The transverse-field Ising model on an 11-site fragment of the face-centred cubic lattice, at Γ = 0.5

With Pauli matrices on 11 sites, H = C − Γ Σ Xᵢ and C = Σ J ZᵢZⱼ over 15 bonds:
J = 2 on 2–4, 6–9
J = 1 on 2–6, 4–5, 4–7, 7–9, 9–11
J = −1 on 1–4, 1–5, 2–3, 2–7, 6–7, 6–8, 9–10, 10–11
Bound the lowest energy E₀.

Bounds are rounded outwards (lower ones down, upper ones up), and the values g(b) are rounded down before they are summed. Errors come from the printed bounds.

C is least, −11, in 18 configurations, such as {1,4,9,10} down, which frustrates 1–5, 2–6, 10–11. So −11 − 11×0.5 = −16.5 ≤ E₀ ≤ −11. Give each site half of its bonds' energy, of size at most ½Σ|J|. Xᵢ anticommutes with that, so E₀ ≥ −2×√(0.5² + 0.5²) − 4×√(0.5² + 1²) − √(0.5² + 2²) − 4×√(0.5² + 2.5²) ≥ −18.146. That ignores frustration. Sharing out only 0.25C, and bounding the rest by C's minimum, E₀ ≥ −0.75×11 − 2×√(0.5² + 0.125²) − 4×√(0.5² + 0.25²) − √(0.5² + 0.5²) − 4×√(0.5² + 0.625²) ≥ −15.426.

No off-diagonal element is positive, so E₀ ≥ min Hψ/ψ over configurations, for any ψ > 0 (Barta). Take ψ = r^(C/2) with r = 0.6. If flipping site i raises C by 2bᵢ, then Hψ/ψ = Σ g(bᵢ) with g(b) = −b/2 − 0.5×0.6ᵇ, which is at least −2.539 at b = 5, −2.065 at 4, −1.608 at 3, −1.18 at 2, −0.8 at 1, −0.5 at 0, −0.334 at −1, −0.389 at −2, −0.815 at −3, −1.859 at −4, −3.931 at −5. The worst configuration at each value of C:
C | configurations | down spins of the worst | Hψ/ψ
−11 | 18 | {1,4,9,10} | 2g(5) + g(4) + 2g(3) + 2g(1) + 4g(0) ≥ −13.959
−9 | 72 | {1,3,4,9,10} | 2g(5) + g(4) + g(3) + 2g(1) + 4g(0) + g(−1) ≥ −12.685
−7 | 138 | {2,3,5,6,7,8,10} | g(5) + g(4) + 2g(3) + 3g(1) + 2g(0) + 2g(−2) ≥ −11.998
−5 | 192 | {2,3,5,7,8} | 2g(5) + 2g(2) + g(1) + 3g(0) + 2g(−1) + g(−3) ≥ −11.221
−3 | 248 | {2,3,5,7,10} | 2g(5) + g(2) + 2g(1) + 2g(0) + g(−1) + 2g(−2) + g(−3) ≥ −10.785
−1 | 320 | {1,4,10} | g(5) + g(3) + g(2) + 2g(1) + 2g(0) + g(−1) + 2g(−2) + g(−5) ≥ −12.97
1 | 356 | {1,4,8,10} | g(5) + g(3) + g(2) + g(1) + 2g(0) + g(−1) + 2g(−2) + g(−3) + g(−5) ≥ −12.985
3 | 304 | {1,3,4,8,10} | g(5) + g(2) + g(1) + 2g(0) + 2g(−1) + 2g(−2) + g(−3) + g(−5) ≥ −11.711
5 | 210 | {3,7,8} | 2g(2) + 3g(0) + 4g(−1) + 2g(−5) ≥ −13.058
7 | 120 | {1,3} | g(2) + g(1) + 2g(0) + 2g(−1) + 2g(−2) + 2g(−3) + g(−5) ≥ −9.987
9 | 50 | {1,3,7,8} | g(2) + 2g(0) + 3g(−1) + 2g(−2) + g(−3) + 2g(−5) ≥ −12.637
11 | 16 | {1,3,10} | g(1) + g(0) + 2g(−1) + 4g(−2) + g(−3) + 2g(−5) ≥ −12.201
13 | 4 | {1,3,8,10} | g(0) + 2g(−1) + 4g(−2) + 2g(−3) + 2g(−5) ≥ −12.216
So Barta's bound is E₀ ≥ −13.959.

The eigenvector certifies −12.95009 ≤ E₀ ≤ −12.95008. It has mean X ≈ 0.45, and weight ≈ 0.84 on the 18 minima of C. Optimized Barta and Rayleigh bounds, with sizes counted after symmetry, and errors from that upper end relative to the 1.95008 that it gains below −11:
  log ψ ∝ C (1 parameter): −13.935 (51%) and −12.544 (21%)
  a weight per bond (8 parameters): −13.269 (16%) and −12.837 (5.8%)
  + ZᵢZⱼ at distance 2 (17 parameters, 0.1 s): −13.101 (7.7%) and −12.922 (1.4%)
  + all ZᵢZⱼ (30 parameters): −13.070 (6.1%) and −12.929 (1.1%)
  + any function of each bᵢ (38 parameters, 0.4 s): −12.975 (1.3%) and −12.9455 (0.23%)
Minimizing ⟨H⟩ subject only to ⟨O†O⟩ ≥ 0 needs no enumeration. It gives −13.409 (24%; 96 moments) with O spanned by 1 and single Paulis, −13.225 (14%; 201 moments) with bond ZZ too and −12.9521 (0.10%; 1217 moments, 0.9 s) with all bond strings.

The two simple lower bounds at other fields, each retuned, with wC shared out among the sites and the rest bounded by C's minimum:
Γ | w | anticommutation ≥ | r | Barta ≥ | E₀ ≤
0.25 | 0.1 | −13.23 | 0.51 | −12.36 | −11.84
1 | 0.5 | −19.86 | 0.694 | −17.62 | −15.93
3 | 1 | −37.96 | 0.8547 | −36.22 | −34.77
10 | 1 | −111.66 | 0.9515 | −111.07 | −110.52